Partition function of an Ising antiferromagnet on a 4×4 square grid

Spins σ = ±1 on sites a to p have H = −ΣJσσ′ over 24 bonds.
J = −1: ab, ae, bc, bf, cd, cg, dh, ef, ei, fg, fj, gh, gk, hl, ij, im, jk, jn, kl, ko, lp, mn, no, op
Bound ln Z at kT = 1.

Bounds are rounded outwards (lower ones down, upper ones up), and the gaps between them come from the printed numbers.

As a trial state, keep only the tree ae, bf, cg, dh, ef, fj, gh, gk, ij, im, jk, jn, kl, ko, lp. Correlations multiply along it, with t = tanh(1) = 0.7616, so the other bonds' J⟨σσ⟩ are: ab via ef, t³; bc via fjkg, t⁵; cd via gh, t³; ei via fj, t³; fg via jk, t³; hl via gk, t³; mn via ij, t³; no via jk, t³; op via kl, t³. Gibbs–Bogoliubov adds (8t³ + t⁵)/T to 16 ln 2 + 15 ln cosh(1), so ln Z ≥ 21.387. Retuning the tree's correlations gives 24.788, with jk moving most, to −0.999.

If a random tree contains each bond with probability ρ, then H is the mean of tree models with couplings J/ρ, and convexity bounds ln Z from above. With the two trees
ae, bc, bf, dh, ef, ei, gh, gk, hl, im, jk, jn, mn, no, op
ab, bf, cd, cg, dh, ef, fg, fj, ij, im, jk, kl, ko, lp, no
equally likely, ln Z ≤ 16 ln 2 + 9 ln cosh(2) + 6 ln cosh(1) ≤ 25.619. Over all 100,352 spanning trees, ρ is the effective resistance: 61/112 on fg, fj, gk, jk; 127/224 on bf, cg, ef, gh, ij, jn, kl, ko; 75/112 on bc, ei, hl, no; 157/224 on ab, ae, cd, dh, im, lp, mn, op. That gives 25.326.

Any n sites can hold Σρ ≤ n − 1, and within that limit the best ρ evens out |J|/ρ. The densest part is the whole graph, with Σ|J| = 24 for 15 tree bonds. So ln Z ≤ 16 ln 2 + 15 ln cosh(8/5) ≤ 25.293, whatever the signs.

Splitting Z by the relative signs of some spins merges them into one, which feels the sum of their fields. Each line bounds one branch's ln Z with its own best ρ, after any constant ΣJσσ′/T among the merged spins.
f = k: field −b − e − 2g − 2j − l − o; 15 ln 2 + 2 ln cosh(2) + 12 ln cosh(5/3) ≤ 25.1501
f = −k: field −b − e + l + o; 15 ln 2 + 14 ln cosh(10/7) ≤ 21.4750
f = k = a: field −2b − 2e − 2g − 2j − l − o; 14 ln 2 + 6 ln cosh(2) + 7 ln cosh(12/7) ≤ 25.026
f = k = −a: field −2g − 2j − l − o; 14 ln 2 + 2 ln cosh(2) + 5 ln cosh(8/5) + 4 ln cosh(3/2) + 2 ln cosh(1) ≤ 21.378
f = −k = a: field −2b − 2e + l + o; 14 ln 2 + 2 ln cosh(2) + 11 ln cosh(16/11) ≤ 21.314
f = −k = −a: field l + o; 14 ln 2 + 9 ln cosh(4/3) + 4 ln cosh(1) ≤ 17.806
f = k = a = p: field −2b − 2e − 2g − 2j − 2l − 2o; 13 ln 2 + 12 ln cosh(2) ≤ 24.911
f = k = a = −p: field −2b − 2e − 2g − 2j; 13 ln 2 + 6 ln cosh(2) + 4 ln cosh(3/2) + 2 ln cosh(1) ≤ 21.251
f = k = −a = p: field −2g − 2j − 2l − 2o; 13 ln 2 + 6 ln cosh(2) + 4 ln cosh(3/2) + 2 ln cosh(1) ≤ 21.251
f = k = −a = −p: field −2g − 2j; 13 ln 2 + 2 ln cosh(2) + 6 ln cosh(4/3) + 4 ln cosh(1) ≤ 17.641
f = −k = a = p: field −2b − 2e; 13 ln 2 + 2 ln cosh(2) + 6 ln cosh(4/3) + 4 ln cosh(1) ≤ 17.641
f = −k = a = −p: field −2b − 2e + 2l + 2o; 13 ln 2 + 4 ln cosh(2) + 8 ln cosh(3/2) ≤ 21.155
f = −k = −a = p: field 0; 13 ln 2 + 6 ln cosh(4/3) + 4 ln cosh(1) ≤ 14.991
f = −k = −a = −p: field 2l + 2o; 13 ln 2 + 2 ln cosh(2) + 6 ln cosh(4/3) + 4 ln cosh(1) ≤ 17.641
The table sums Z over these branches and those of further splits, giving each its own retuned tree for the lower bound. The spins are picked greedily for the upper bound, in an untimed search. Gaps are relative to ln Z − 16 ln 2, which by enumeration is 13.728.
spins merged | ln Z ≥ | ln Z ≤ | gap | time
fk | 24.789 | 25.176 | 2.8% | 0.1 s
fka | 24.795 | 25.076 | 2.0% | 0.2 s
fkap | 24.801 | 24.986 | 1.3% | 0.4 s
fkapc | 24.805 | 24.962 | 1.1% | 0.8 s
fkapch | 24.809 | 24.897 | 0.64% | 1 s
fkapchi | 24.813 | 24.872 | 0.43% | 2 s
fkapchin | 24.817 | 24.818 | 0.0073% | 0.5 s

Of nine rings of 4 bonds, none is frustrated. Enumeration gives the levels −24 (×2), −20 (×8), −18 (×32), −16 (×72), … and ln Z = 24.818. Bethe's choice ρ = 1 gives 21.501, which the bounds already show to be too low. At other temperatures, without branching, ln Z is bounded as follows.
T | tree ≥ | exact | reweighted ≤
4 | 11.58 | 11.87 | 12.26
2 | 13.89 | 14.50 | 15.46
1/2 | 48.69 | 48.69 | 48.72
1/4 | 96.69 | 96.69 | 96.70